Bazley against Temple for masses 3, 1 and 5 and charges −3/4, −1 and 6

In the 3D continuum (ħ = 1), three particles with masses 3, 1 and 5 and charges −3/4, −1 and 6 have
H = p₁²/6 + p₂²/2 + p₃²/10 + 3/(4r₁₂) − 9/(2r₁₃) − 6/r₂₃.
E is the bottom of the spectrum at zero total momentum.

Final and intermediate bounds are rounded outwards (lower ones down, upper ones up), with the masses around a fixed centre rounded up. Gaps come from the printed bounds.

1. Bazley's projection. Since p₃² = (p₁ + p₂)² = 0.4p₁² − 2p₂²/3 + (5/3)(0.6p₁ + p₂)², the kinetic energy is at least that of masses 2.42 and 1.16 around a fixed centre. Without 3/(4r₁₂) the ground state is exp(−10.89r₁₃ − 6.96r₂₃), at −24.5025 − 20.88 = −45.3825, and the next level is 15.66 higher. That alone gives E ≥ −45.383. The bare ground state has ⟨r₁₂⟩ = 3/21.78 + 3/13.92 − (3·10.89² + 7·10.89·6.96 + 3·6.96²)/(2·17.85³) ≤ 0.2626, so by Cauchy–Schwarz 3/(4r₁₂) is at least (3/4)/0.2626 times its projector. That lifts this one state and leaves the next level where it is.
E ≥ −45.3825 + min((3/4)/0.2626, 15.66) ≥ −42.527. It also shows that H's second level is at least −29.723.

2. Unscreened exponents. For ψ = exp(−8.44r₁₃ − 5r₂₃),
Hψ/ψ = −318709/9375 + 1/(750r₁₃) + 3/(4r₁₂) − 8.44·cos θ, with θ the angle at 3.
1/r₁₃ has mean and standard deviation 8.44, and 1/r₂₃ has 5; cos θ has mean 0 and variance 1/3. These are independent. Particle 2's cloud has the potential 1/r − (5 + 1/r)e^(−10r), and ⟨1/r₁₂²⟩ = ∫k dk/((1 + k²/284.9344)(1 + k²/100))².
⟨1/r₁₂⟩ = 8.44·5·(8.44² + 3·8.44·5 + 5²)/13.44³ ≈ 3.873427
⟨1/r₁₂²⟩ = 2·42.2²·96.2336/46.2336² − 8·42.2⁴·ln(8.44/5)/46.2336³ ≈ 25.94251, so Var(1/r₁₂) ≈ 10.939
⟨1/(r₁₂r₁₃)⟩ = 8.44²·5·18.44/13.44² ≈ 36.35945, so their covariance is about 3.6677
⟨1/(r₁₂r₂₃)⟩ = 5²·8.44·21.88/13.44² ≈ 25.55826, so their covariance is about 6.1911
⟨cos θ/r₁₂⟩ = 42.2²/13.44³ ≈ 0.73355
H's mean is −318709/9375 + (1/750)·8.44 + (3/4)·3.873427, between −31.080 and −31.079, so E ≤ −31.079. Its variance, about ((1/750)·8.44)² + 8.44²/3 + (9/16)·10.939 + 0.002·3.6677 − 12.66·0.73355, is at most 20.62.
Temple's inequality, mean − variance/(second level − mean), gives E ≥ −31.080 − 20.62/(31.079 − 29.723) ≥ −46.287.

3. Screened exponents. For ψ = exp(−8.2r₁₃ − 4.7r₂₃),
Hψ/ψ = −46777/1500 − 19/(150r₁₃) − 0.36/r₂₃ + 3/(4r₁₂) − 7.708·cos θ.
1/r₁₃ has mean and standard deviation 8.2, and 1/r₂₃ has 4.7.
⟨1/r₁₂⟩ = 8.2·4.7·(8.2² + 3·8.2·4.7 + 4.7²)/12.9³ ≈ 3.679514
⟨1/r₁₂²⟩ = 2·38.54²·89.33/45.15² − 8·38.54⁴·ln(8.2/4.7)/45.15³ ≈ 23.44775, so Var(1/r₁₂) ≈ 9.9089
⟨1/(r₁₂r₁₃)⟩ = 8.2²·4.7·17.6/12.9² ≈ 33.42403, so their covariance is about 3.2520
⟨1/(r₁₂r₂₃)⟩ = 4.7²·8.2·21.1/12.9² ≈ 22.96744, so their covariance is about 5.6737
⟨cos θ/r₁₂⟩ = 38.54²/12.9³ ≈ 0.69192
H's mean is −46777/1500 − (19/150)·8.2 − 0.36·4.7 + (3/4)·3.679514, between −31.156 and −31.155, so E ≤ −31.155. Its variance, about ((19/150)·8.2)² + (0.36·4.7)² + 7.708²/3 + (9/16)·9.9089 − 0.19·3.2520 − 0.54·5.6737 − 11.562·0.69192, is at most 17.64.
Temple's inequality gives E ≥ −31.156 − 17.64/(31.155 − 29.723) ≥ −43.475.

Result: −42.527 ≤ E ≤ −31.155. Relative to the trial state's total binding, 31.155, the gaps are 45.7% (no repulsion), 36.5% (Bazley), 48.6% (Temple, unscreened exponents) and 39.5% (Temple, screened exponents). A large basis gives −31.440 (uncertified), 11.087 above the lower bound and 0.285 below the upper. By Eckart's inequality, the ground state's weight in exp(−8.2r₁₃ − 4.7r₂₃) is at least (31.155 − 29.723)/(42.527 − 29.723) ≥ 0.11.

Second case. Three particles with masses 3, 1 and 5 and charges −1/2, −1 and 10 have
H = p₁²/6 + p₂²/2 + p₃²/10 + 1/(2r₁₂) − 5/r₁₃ − 10/r₂₃.

1. Bazley's projection. Since p₃² = (p₁ + p₂)² = p₁²/5 − p₂²/4 + (5/4)(0.8p₁ + p₂)², the kinetic energy is at least that of masses 2.68 and 1.06 around a fixed centre. Without 1/(2r₁₂) the ground state is exp(−13.4r₁₃ − 10.6r₂₃), at −67/2 − 53 = −173/2, and the next level is 201/8 higher. That alone gives E ≥ −86.5. The bare ground state has ⟨r₁₂⟩ = 3/26.8 + 3/21.2 − (3·13.4² + 7·13.4·10.6 + 3·10.6²)/(2·24³) ≤ 0.1859, so by Cauchy–Schwarz 1/(2r₁₂) is at least (1/2)/0.1859 times its projector.
E ≥ −173/2 + min((1/2)/0.1859, 201/8) ≥ −83.811. It also shows that H's second level is at least −61.375.

2. Unscreened exponents. For ψ = exp(−9.38r₁₃ − 8.33r₂₃),
Hψ/ψ = −9764377/150000 + 1/(375r₁₃) − 0.004/r₂₃ + 1/(2r₁₂) − 15.62708·cos θ, with θ the angle at 3.
1/r₁₃ has mean and standard deviation 9.38, and 1/r₂₃ has 8.33; cos θ has mean 0 and variance 1/3. These are independent. Particle 2's cloud has the potential 1/r − (8.33 + 1/r)e^(−16.66r), and ⟨1/r₁₂²⟩ = ∫k dk/((1 + k²/351.9376)(1 + k²/277.5556))².
⟨1/r₁₂⟩ = 9.38·8.33·(9.38² + 3·9.38·8.33 + 8.33²)/17.71³ ≈ 5.51104
⟨1/r₁₂²⟩ = 2·78.1354²·157.3733/18.5955² − 8·78.1354⁴·ln(9.38/8.33)/18.5955³ ≈ 51.8707, so Var(1/r₁₂) ≈ 21.499
⟨1/(r₁₂r₁₃)⟩ = 9.38²·8.33·26.04/17.71² ≈ 60.8492, so their covariance is about 9.1556
⟨1/(r₁₂r₂₃)⟩ = 8.33²·9.38·27.09/17.71² ≈ 56.2166, so their covariance is about 10.310
⟨cos θ/r₁₂⟩ = 78.1354²/17.71³ ≈ 1.0991
H's mean is −9764377/150000 + (1/375)·9.38 − 0.004·8.33 + (1/2)·5.51104, between −62.349 and −62.348, so E ≤ −62.348. Its variance, about ((1/375)·9.38)² + (0.004·8.33)² + 15.62708²/3 + (1/4)·21.499 + (1/375)·9.1556 − 0.004·10.310 − 15.62708·1.0991, is at most 69.59.
Temple's inequality, mean − variance/(second level − mean), gives E ≥ −62.349 − 69.59/(62.348 − 61.375) ≥ −133.871.

3. Screened exponents. For ψ = exp(−9.1r₁₃ − 8.2r₂₃),
Hψ/ψ = −4682/75 − 11/(75r₁₃) − 0.16/r₂₃ + 1/(2r₁₂) − 14.924·cos θ.
1/r₁₃ has mean and standard deviation 9.1, and 1/r₂₃ has 8.2.
⟨1/r₁₂⟩ = 9.1·8.2·(9.1² + 3·9.1·8.2 + 8.2²)/17.3³ ≈ 5.38870
⟨1/r₁₂²⟩ = 2·74.62²·150.05/15.57² − 8·74.62⁴·ln(9.1/8.2)/15.57³ ≈ 49.5852, so Var(1/r₁₂) ≈ 20.547
⟨1/(r₁₂r₁₃)⟩ = 9.1²·8.2·25.5/17.3² ≈ 57.8555, so their covariance is about 8.8183
⟨1/(r₁₂r₂₃)⟩ = 8.2²·9.1·26.4/17.3² ≈ 53.9735, so their covariance is about 9.7862
⟨cos θ/r₁₂⟩ = 74.62²/17.3³ ≈ 1.0754
H's mean is −4682/75 − (11/75)·9.1 − 0.16·8.2 + (1/2)·5.38870, between −62.379 and −62.378, so E ≤ −62.378. Its variance, about ((11/75)·9.1)² + (0.16·8.2)² + 14.924²/3 + (1/4)·20.547 − (11/75)·8.8183 − 0.16·9.7862 − 14.924·1.0754, is at most 63.98.
Temple's inequality gives E ≥ −62.379 − 63.98/(62.378 − 61.375) ≥ −126.168.

Result: −83.811 ≤ E ≤ −62.378. Relative to the trial state's total binding, 62.378, the gaps are 38.7% (no repulsion), 34.4% (Bazley), 115% (Temple, unscreened exponents) and 102% (Temple, screened exponents). A large basis gives −63.001 (uncertified). By Eckart's inequality, the ground state's weight in exp(−9.1r₁₃ − 8.2r₂₃) is at least (62.378 − 61.375)/(83.811 − 61.375) ≥ 0.04.

Third case. Three particles with masses 3, 1 and 5 and charges −3/4, −1 and 10 have
H = p₁²/6 + p₂²/2 + p₃²/10 + 3/(4r₁₂) − 15/(2r₁₃) − 10/r₂₃.

1. Bazley's projection. Since p₃² = (p₁ + p₂)² = 0.4p₁² − 2p₂²/3 + (5/3)(0.6p₁ + p₂)², the kinetic energy is at least that of masses 2.42 and 1.16 around a fixed centre. Without 3/(4r₁₂) the ground state is exp(−18.15r₁₃ − 11.6r₂₃), at −1089/16 − 58 = −2017/16, and the next level is 87/2 higher. That alone gives E ≥ −126.063. The bare ground state has ⟨r₁₂⟩ = 3/36.3 + 3/23.2 − (3·18.15² + 7·18.15·11.6 + 3·11.6²)/(2·(119/4)³) ≤ 0.1576, so by Cauchy–Schwarz 3/(4r₁₂) is at least (3/4)/0.1576 times its projector.
E ≥ −2017/16 + min((3/4)/0.1576, 87/2) ≥ −121.304. It also shows that H's second level is at least −82.563.

2. Unscreened exponents. For ψ = exp(−14.1r₁₃ − 8.33r₂₃),
Hψ/ψ = −94.64934 + 0.02/r₁₃ − 0.004/r₂₃ + 3/(4r₁₂) − 23.4906·cos θ, with θ the angle at 3.
1/r₁₃ has mean and standard deviation 14.1, and 1/r₂₃ has 8.33; cos θ has mean 0 and variance 1/3. These are independent. Particle 2's cloud has the potential 1/r − (8.33 + 1/r)e^(−16.66r), and ⟨1/r₁₂²⟩ = ∫k dk/((1 + k²/795.24)(1 + k²/277.5556))².
⟨1/r₁₂⟩ = 14.1·8.33·(14.1² + 3·14.1·8.33 + 8.33²)/22.43³ ≈ 6.458901
⟨1/r₁₂²⟩ = 2·117.453²·268.1989/129.4211² − 8·117.453⁴·ln(14.1/8.33)/129.4211³ ≈ 72.14327, so Var(1/r₁₂) ≈ 30.426
⟨1/(r₁₂r₁₃)⟩ = 14.1²·8.33·30.76/22.43² ≈ 101.2537, so their covariance is about 10.183
⟨1/(r₁₂r₂₃)⟩ = 8.33²·14.1·36.53/22.43² ≈ 71.03956, so their covariance is about 17.237
⟨cos θ/r₁₂⟩ = 117.453²/22.43³ ≈ 1.2225
H's mean is −94.64934 + 0.02·14.1 − 0.004·8.33 + (3/4)·6.458901, between −89.557 and −89.556, so E ≤ −89.556. Its variance, about (0.02·14.1)² + (0.004·8.33)² + 23.4906²/3 + (9/16)·30.426 + 0.03·10.183 − 0.006·17.237 − 35.2359·1.2225, is at most 158.3.
Temple's inequality, mean − variance/(second level − mean), gives E ≥ −89.557 − 158.3/(89.556 − 82.563) ≥ −112.194.

3. Screened exponents. For ψ = exp(−13.9r₁₃ − 8r₂₃),
Hψ/ψ = −33721/375 − 13/(150r₁₃) − 0.4/r₂₃ + 3/(4r₁₂) − 22.24·cos θ.
1/r₁₃ has mean and standard deviation 13.9, and 1/r₂₃ has 8.
⟨1/r₁₂⟩ = 13.9·8·(13.9² + 3·13.9·8 + 8²)/21.9³ ≈ 6.25490
⟨1/r₁₂²⟩ = 2·111.2²·257.21/129.21² − 8·111.2⁴·ln(13.9/8)/129.21³ ≈ 67.7441, so Var(1/r₁₂) ≈ 28.620
⟨1/(r₁₂r₁₃)⟩ = 13.9²·8·29.9/21.9² ≈ 96.3613, so their covariance is about 9.4182
⟨1/(r₁₂r₂₃)⟩ = 8²·13.9·35.8/21.9² ≈ 66.4033, so their covariance is about 16.364
⟨cos θ/r₁₂⟩ = 111.2²/21.9³ ≈ 1.1773
H's mean is −33721/375 − (13/150)·13.9 − 0.4·8 + (3/4)·6.25490, between −89.637 and −89.636, so E ≤ −89.636. Its variance, about ((13/150)·13.9)² + (0.4·8)² + 22.24²/3 + (9/16)·28.620 − 0.13·9.4182 − 0.6·16.364 − 33.36·1.1773, is at most 142.4.
Temple's inequality gives E ≥ −89.637 − 142.4/(89.636 − 82.563) ≥ −109.770.

Result: −109.770 ≤ E ≤ −89.636. Relative to the trial state's total binding, 89.636, the gaps are 40.6% (no repulsion), 35.3% (Bazley), 25.2% (Temple, unscreened exponents) and 22.5% (Temple, screened exponents). A large basis gives −90.567 (uncertified). By Eckart's inequality, the ground state's weight in exp(−13.9r₁₃ − 8r₂₃) is at least (89.636 − 82.563)/(109.770 − 82.563) ≥ 0.25.